Lower bounds from smaller clusters, for charges (+3, +3, −2, −2) of masses (∞, 10, 1, 1)

Four point charges move in continuous three-dimensional space, with H = Σ pᵢ²/2mᵢ + Σᵢ<ⱼ qᵢqⱼ/rᵢⱼ and ħ = 1. Particles 1 to 4 have charges +3, +3, −2, −2 and masses ∞, 10, 1, 1. E is the bottom of the spectrum, with identical particles symmetric in space. Labels such as 13 name groups of particles. Bound E by splitting H.

Bounds are rounded outwards (lower ones down, upper ones up). Gaps, and percentages of them, come from the printed numbers.

If H is split into pieces, E is at least the sum of their ground energies. An attraction −g/r with kinetic energy νk²/2, where the momentum k is conjugate to the separation, has the ground energy −g²/(2ν). An isolated pair has ν = 1/mᵢ + 1/mⱼ:
attracting pairs | g | ν | energy alone
13, 14 | 6 | 1 | −18
23, 24 | 6 | 1.1 | −16.36

Drop the repulsions (12, 34) and divide each particle's kinetic energy equally among its attractions. Rounded down, the pairs get ν₁₃ = ν₁₄ = 0.5; ν₂₃ = ν₂₄ = 0.55, so E ≥ −½[2 × 36/0.5 + 2 × 36/0.55] ≥ −137.46. Better, particle 2 gives 0.5 to 23 and 0.5 to 24; 3 gives 0.53 to 13 and 0.47 to 23; 4 gives 0.53 to 14 and 0.47 to 24. Then ν₁₃ = ν₁₄ = 0.53; ν₂₃ = ν₂₄ = 0.52, and E ≥ −½[2 × 36/0.53 + 2 × 36/0.52] ≥ −137.16.

Any combination Σcₙpₙ with cⱼ − cᵢ = 1 (and c₁ = 0) is conjugate to the separation of i and j. A semidefinite program picks
k₁₃ = 0.157p₂ + p₃ + 0.066p₄, ν₁₃ = 0.613
k₁₄ = 0.157p₂ + 0.066p₃ + p₄, ν₁₄ = 0.613
k₂₃ = −0.233p₂ + 0.767p₃ − 0.082p₄, ν₂₃ = 0.642
k₂₄ = −0.233p₂ − 0.082p₃ + 0.767p₄, ν₂₄ = 0.642
To three decimals, Σνk² is 0.1p₂² + 0.998p₃² + 0.998p₄², and twice the kinetic energy is 0.1p₂² + p₃² + p₄². Unrounded, the latter minus the former is positive semidefinite. So E ≥ −½[2 × 36/0.613 + 2 × 36/0.642] ≥ −114.81.

A triple can also keep part of a repulsion. Each takes a positive part of the kinetic form, which fixes its three ν (rounded here, with their shares of the isolated values; the rest of each is spent in triples that lack that pair). Its energy is at least inf (hφ)/φ for its Hamiltonian h and any φ > 0 (Barta). Here log φ is a polynomial of 255 terms in compactified distances, and Bernstein expansions verify the infimum. With optimized shares:
134: potential −1.92/r₁₃ − 1.92/r₁₄ + 2.08/r₃₄, with ν₁₃ = 0.2347 (23%), ν₁₄ = 0.2347 (23%), ν₃₄ = 0.2366 (12%). Its pair 13 alone would have −7.853, and the triple is above −7.955.
234: potential −1.68/r₂₃ − 1.68/r₂₄ + 1.92/r₃₄, with ν₂₃ = 0.2231 (20%), ν₂₄ = 0.2231 (20%), ν₃₄ = 0.0425 (2.1%). Its pair 23 alone would have −6.325, and the triple is above −6.383.
123 (and likewise 124): potential −4.08/r₁₃ − 4.32/r₂₃ + 4.5/r₁₂, with ν₁₃ = 0.7000 (70%), ν₂₃ = 0.7605 (69%), ν₁₂ = 0.0023 (2.3%). Its pair 23 alone would have −12.27, and the triple is above −13.678.
So E ≥ −7.955 − 6.383 − 2 × 13.678 ≥ −41.70.

From above, 200 correlated Gaussians give E ≤ −34.72, in ball arithmetic. Relative to that energy:
pieces | E ≥ | gap | seconds
pairs, equal shares | −137.46 | 296% | –
pairs, tuned shares | −137.16 | 295% | –
pairs, mixed momenta | −114.81 | 231% | 0.02
triples | −41.70 | 20% | 69
Thus −41.70 ≤ E ≤ −34.72, from the row for triples. Triples close 91% of the gap that pairs leave.

The rest is uncertified. The triples' own trial energies add up to −41.23, so up to about 6.7% of their gap comes from bounding them, and the rest from the splitting. With the repulsions dropped, the best triples would give about −110. In the Gaussian state the repulsion is 22.9 (12) and 11.1 (34), or 42% of the pairs' gap of 80.09. Each triple's mean in that state exceeds its bound. The last column is the loss, relative to |E|, of the best splitting without that triple and its copies.
triple | mean | excess, over all copies | loss without it
134 | −5.322 | 2.633 | 11%
234 | −3.714 | 2.669 | 9.1%
123 (×2) | −12.846 | 1.664 | 145%

The relaxations' optimal ⟨1/r⟩, beside the Gaussian state's:
pairs | coupling | pairs' optimum | triples' optimum | Gaussians
12 | +9 | dropped | 2.6 | 2.54
13, 14 | −6 | 9.79 | 4.8 | 4.54
23, 24 | −6 | 9.35 | 4.5 | 4.08
34 | +4 | dropped | 1.2 | 2.77